Bounds on the pair-binding energy of an icosahedron in the attractive Hubbard model

The 12 sites have one orbital each, and the 30 bonds are 1–2–…–7, 8–9–10–11–12, 1–6, 1–8, 1–9, 1–12, 2–6, 2–7, 2–9, 3–7, 3–9, 3–10, 4–7, 4–10, 4–11, 5–7, 5–11, 5–12, 6–12, 8–10, 8–11 and 8–12. The Hamiltonian is H = −t Σ hᵢⱼ + U Σ nᵢ↑nᵢ↓, where hᵢⱼ = Σσ (c†ᵢσ cⱼσ + h.c.) hops along a bond. Here t = 1 and U = −6, so energies are in units of t.

E(N) is the lowest energy of this finite lattice model with N electrons and any spin. We bound Δ = E(12) + E(10) − 2E(11).

Bounds are rounded outwards (lower ones down, upper ones up). Differences and percentages come from the printed numbers.

The one-electron levels are −5, −2.236 (three times), 1 (five times) and 2.236 (three times), so 11 free electrons leave an open shell, with three in the five orbitals at 1.

energy | N = 10 | N = 11 | N = 12 | second difference
free electrons | −21.416 | −20.416 | −19.416 | 0.000
least interaction energy | −30 | −30 | −36 | −6
best determinant found (upper bounds) | −36.942 | −38.717 | −42.555 | −2.063
Lanczos vector (upper bounds) | −40.204 | −41.281 | −45.332 | −2.974

The Lanczos vectors have spins 0, 1/2 and 0. To prove Δ < 0, a lower bound on E(11) must exceed the mean of its neighbours' upper bounds, −42.768. For each N we minimize ⟨H⟩ over moments for which ⟨A†B⟩ is a positive semidefinite matrix and ⟨A†(Σnᵢ − N)⟩ = 0, averaging over the 120 permutations of the sites that preserve H, and verify the dual solution in interval arithmetic. For N = 11 every multiplet has a member with total Sᶻ = ½, so that is fixed too. Rung 0 draws A and B from 1, cᵢσ, nᵢ, nᵢ↑nᵢ↓, cᵢ↑cᵢ↓ and the spins Sᵢ, and each later rung adds a family, all together with adjoints, spin-rotated images and i ↔ j.

rung | added | most moments | seconds | E(10) ≥ | E(11) ≥ | E(12) ≥ | Δ ≥ | Δ ≤
0 | – | 33 | 0.3 | −51.417 | −50.417 | −55.417 | −24.272 | 15.298
1 | nᵢ↓cᵢ↑ on the 12 sites | 45 | 0.3 | −42.392 | −44.299 | −47.842 | −7.672 | 3.062
2 | c†ⱼ↓cᵢ↑cᵢ↓ on the 30 bonds | 111 | 0.8 | −42.324 | −44.103 | −47.540 | −7.302 | 2.670
3 | nᵢcⱼ↑ on the 30 bonds | 214 | 1.7 | −40.887 | −42.606 | −45.962 | −4.287 | −0.324
4 | c†ᵢσ cⱼσ′ and cᵢσ cⱼσ′ on the 30 bonds | 312 | 2.2 | −40.860 | −42.606 | −45.959 | −4.257 | −0.324
5 | Sᶻᵢcⱼ↑ + S⁻ᵢcⱼ↓ on the 30 bonds | 459 | 7.1 | −40.797 | −42.543 | −45.890 | −4.125 | −0.450

Rung 3 is the first to prove Δ < 0, so no chemical potential makes N = 11 the ground state. Moving one electron between two separate copies that hold 11 each lowers their total energy by 0.450 to 4.125. The last brackets on the three energies are 0.593, 1.262 and 0.558 wide, which makes that on Δ 3.675 wide, or 124% of the trial states' |Δ|.

Rung 5 gives these bounds when it is told less about the sector. With only the mean number fixed, it admits an equal mixture of 10 and 12 electrons, so no list of operators could prove Δ < 0.

rung 5 with | E(10) ≥ | E(11) ≥ | E(12) ≥ | Δ ≥ | Δ ≤
no condition on Sᶻ | −40.797 | −43.376 | −45.890 | −4.125 | 1.216
only ⟨Σnᵢ⟩ = N | −40.797 | −43.376 | −45.890 | −4.125 | 1.216

These are some of the last rung's uncertified moments, with the symmetry-averaged trial states' in brackets.

moment | N = 10 | N = 11 | N = 12
⟨n₁⟩ | 0.833 (0.833) | 0.917 (0.917) | 1.000 (1.000)
Σ⟨nᵢ↑nᵢ↓⟩ | 3.837 (3.781) | 4.227 (4.083) | 4.988 (4.967)

Around other electron numbers, rung 5 gives:

N | E(N) ≥ | E(N) ≤ | Δ ≥ | trial Δ | Δ ≤
7 | −30.992 | −30.031 | – | – | –
8 | −35.320 | −34.815 | 1.309 | 3.451 | 4.461
9 | −37.329 | −36.148 | −3.821 | −2.723 | −0.361
10 | −40.797 | −40.204 | 0.536 | 2.979 | 4.165
11 | −42.543 | −41.281 | −4.125 | −2.974 | −0.450
12 | −45.890 | −45.332 | 0.663 | 3.232 | 4.348
13 | −47.458 | −46.151 | −4.328 | −3.253 | −0.639
14 | −50.740 | −50.223 | 0.841 | 3.464 | 4.498
15 | −52.147 | −50.831 | – | – | –